Rydberg blockade on a 21-site patch of the Lieb lattice, at detuning Δ = −1

21 atoms sit on a square grid of spacing 1 (dots are empty):
  .  .  1  .  .
  2  .  3  .  4
  5  6  7  8  9
 10  . 11  . 12
 13 14 15 16 17
 18  . 19  . 20
  .  . 21  .  .
A radius of 1.6 blockades 38 pairs. No such pair may be doubly excited. In units of half the Rabi frequency, H = −Σ σˣᵢ − Δk on the allowed configurations, where k counts excited atoms and Δ = −1. Bound the lowest energy E₀.

Bounds, including those on Hψ/ψ, ⟨k⟩ and the cliques' levels, are rounded outwards (lower ones down, upper ones up). Widths come from the printed bounds.

Keeping the blockade only inside the cliques {1}, {2,5}, {3,6,7}, {4}, {8,9,12}, {10,13,14}, {11,15,16}, {17,20}, {18}, {19,21} enlarges the space, which can only lower the energy. Each clique is then a superatom whose drive grows as √size, with lowest level −(−1 + √(1 + 4×3))/2 > −1.303, −(−1 + √(1 + 4×2))/2 = −1 and −(−1 + √(1 + 4×1))/2 > −0.619, so E₀ ≥ −4×1.303 − 3×1 − 3×0.619 = −10.069.

Off-diagonal elements are ≤ 0, so E₀ ≥ min Hψ/ψ for any ψ > 0 (Barta). The N(k) configurations with k excitations leave at most F(k) atoms free to be excited. Take ψ = 0.49ᵏ. Then Hψ/ψ (last column) is lowest for an excited set that leaves the most free:
k | N | such a set | its free atoms | F | −k/0.49 + k − 0.49F ≥
0 | 1 | {} | {1…21} | 21 | −10.29
1 | 21 | {1} | {2,4…21} | 19 | −10.36
2 | 172 | {1,21} | {2,4…18,20} | 17 | −10.42
3 | 719 | {1,2,21} | {4,7…18,20} | 14 | −9.99
4 | 1685 | {1,2,10,18} | {4,7,8,9,11,12,15,16,17,19,20,21} | 12 | −10.05
5 | 2292 | {1,2,10,18,21} | {4,7,8,9,11,12,15,16,17,20} | 10 | −10.11
6 | 1809 | {1,2,4,7,10,18} | {12,15,16,17,19,20,21} | 7 | −9.68
7 | 803 | {1,2,4,7,10,18,21} | {12,15,16,17,20} | 5 | −9.74
8 | 189 | {1,2,4,7,10,12,18,20} | {15,19,21} | 3 | −9.8
9 | 22 | {1,2,4,7,10,12,15,18,20} | {21} | 1 | −9.86
10 | 1 | {1,2,4,7,10,12,15,18,20,21} | {} | 0 | −10.41
So this ψ gives E₀ ≥ −10.42. From above, ψ = 0.4ᵏ weights the rows by N×0.16ᵏ, mostly k = 0 (7.6%), k = 1 (25.7%), k = 2 (33.6%), k = 3 (22.5%), k = 4 (8.4%) and k = 5 (1.8%). The unrounded weights give ⟨k⟩ ≥ 2.049, so E₀ ≤ −(−1 + 2/0.4)⟨k⟩ ≤ −8.19.

Now let ψ be any function of k. Barta gives E₀ ≥ −10.13 if every ratio r(k) = ψ(k+1)/ψ(k) has F(k)r(k) ≤ 10.13 + k − k/r(k−1). Rounding each down:
  r(0) = 10.13/21 → 0.482
  r(1) = (10.13 + 1 − 1/0.482)/19 → 0.476
  r(2) = (10.13 + 2 − 2/0.476)/17 → 0.466
  r(3) = (10.13 + 3 − 3/0.466)/14 → 0.478
  r(4) = (10.13 + 4 − 4/0.478)/12 → 0.48
  r(5) = (10.13 + 5 − 5/0.48)/10 → 0.471
  r(6) = (10.13 + 6 − 6/0.471)/7 → 0.484
  r(7) = (10.13 + 7 − 7/0.484)/5 → 0.533
  r(8) = (10.13 + 8 − 8/0.533)/3 → 1.04
  r(9) = (10.13 + 9 − 9/1.04)/1 → 10.476
and finally 10.13 + 10 − 10/10.476 ≈ 19 ≥ 0. This is a tridiagonal eigenproblem with squared off-diagonals (k+1)F(k) = 21, 38, 51, 56, 60, 60, 49, 40, 27, 10. Rayleigh's upper bound replaces F(k) by its mean (k+1)N(k+1)/N(k), giving 21, 2²×172/21 ≈ 32.8, 3²×719/172 ≈ 37.6, 4²×1685/719 ≈ 37.5, 5²×2292/1685 ≈ 34.0, 6²×1809/2292 ≈ 28.4, 7²×803/1809 ≈ 21.8, 8²×189/803 ≈ 15.1, 9²×22/189 ≈ 9.43, 10²×1/22 ≈ 4.55.

Or each excited atom brings its own factor:
atoms | neighbours | factor | true occupation ≈
1, 21 | 1: {3} | 0.58 | 0.21
2, 4, 18, 20 | 2: {5,6} | 0.51 | 0.17
5, 9, 13, 17 | 5: {2,6,10} | 0.41 | 0.10
3, 19 | 3: {1,6,7,8} | 0.45 | 0.08
7, 15 | 7: {3,6,8,11} | 0.47 | 0.12
10, 12 | 10: {5,6,13,14} | 0.51 | 0.11
6, 8, 14, 16 | 6: {2,3,5,7,10,11} | 0.33 | 0.04
11 | 11: {6,7,8,14,15,16} | 0.45 | 0.08
Of the 7714 configurations, none is worse than the first of these three:
  {1,6,8,14,16,21} excited, none free: 6 − 2/0.58 − 4/0.33 ≥ −9.570
  {1,5,7,9,14,16,21} excited, none free: 7 − 2/0.58 − 2/0.41 − 1/0.47 − 2/0.33 ≥ −9.515
  none excited, all free: −2×0.58 − 6×0.51 − 3×0.45 − 4×0.41 − 4×0.33 − 2×0.47 ≥ −9.470
So E₀ ≥ −9.570, against −10.42 with one factor.

Barta's and Rayleigh's bounds, each optimized separately, with parameters counted after symmetry and widths relative to the 8.3942 that driving provably gains:
  ψ(k), from the two tridiagonal eigenvalues (10 parameters): [−10.1237, −8.2157], 23%
  a factor per excited atom (8 parameters): [−9.4708, −8.3822], 13%
  × a function of k (17 parameters): [−9.0940, −8.3842], 8.5%
  × a factor per free atom (23 parameters, 0.2 s): [−8.4608, −8.3939], 0.80%
  × pair factors at distance 2 in the blockade graph (40 parameters, 0.6 s): [−8.4369, −8.3940], 0.51%
  eigenvector (all 7714 configurations): [−8.3943, −8.3942]

Eigenvectors also give E₀ ≥ −7.8376 at Δ = −1.25 and −9.0177 at −0.75. By concavity in Δ, the ground state's ⟨k⟩ lies between 4(8.3942 − 7.8376) = 2.2264 and 4(9.0177 − 8.3942) = 2.494.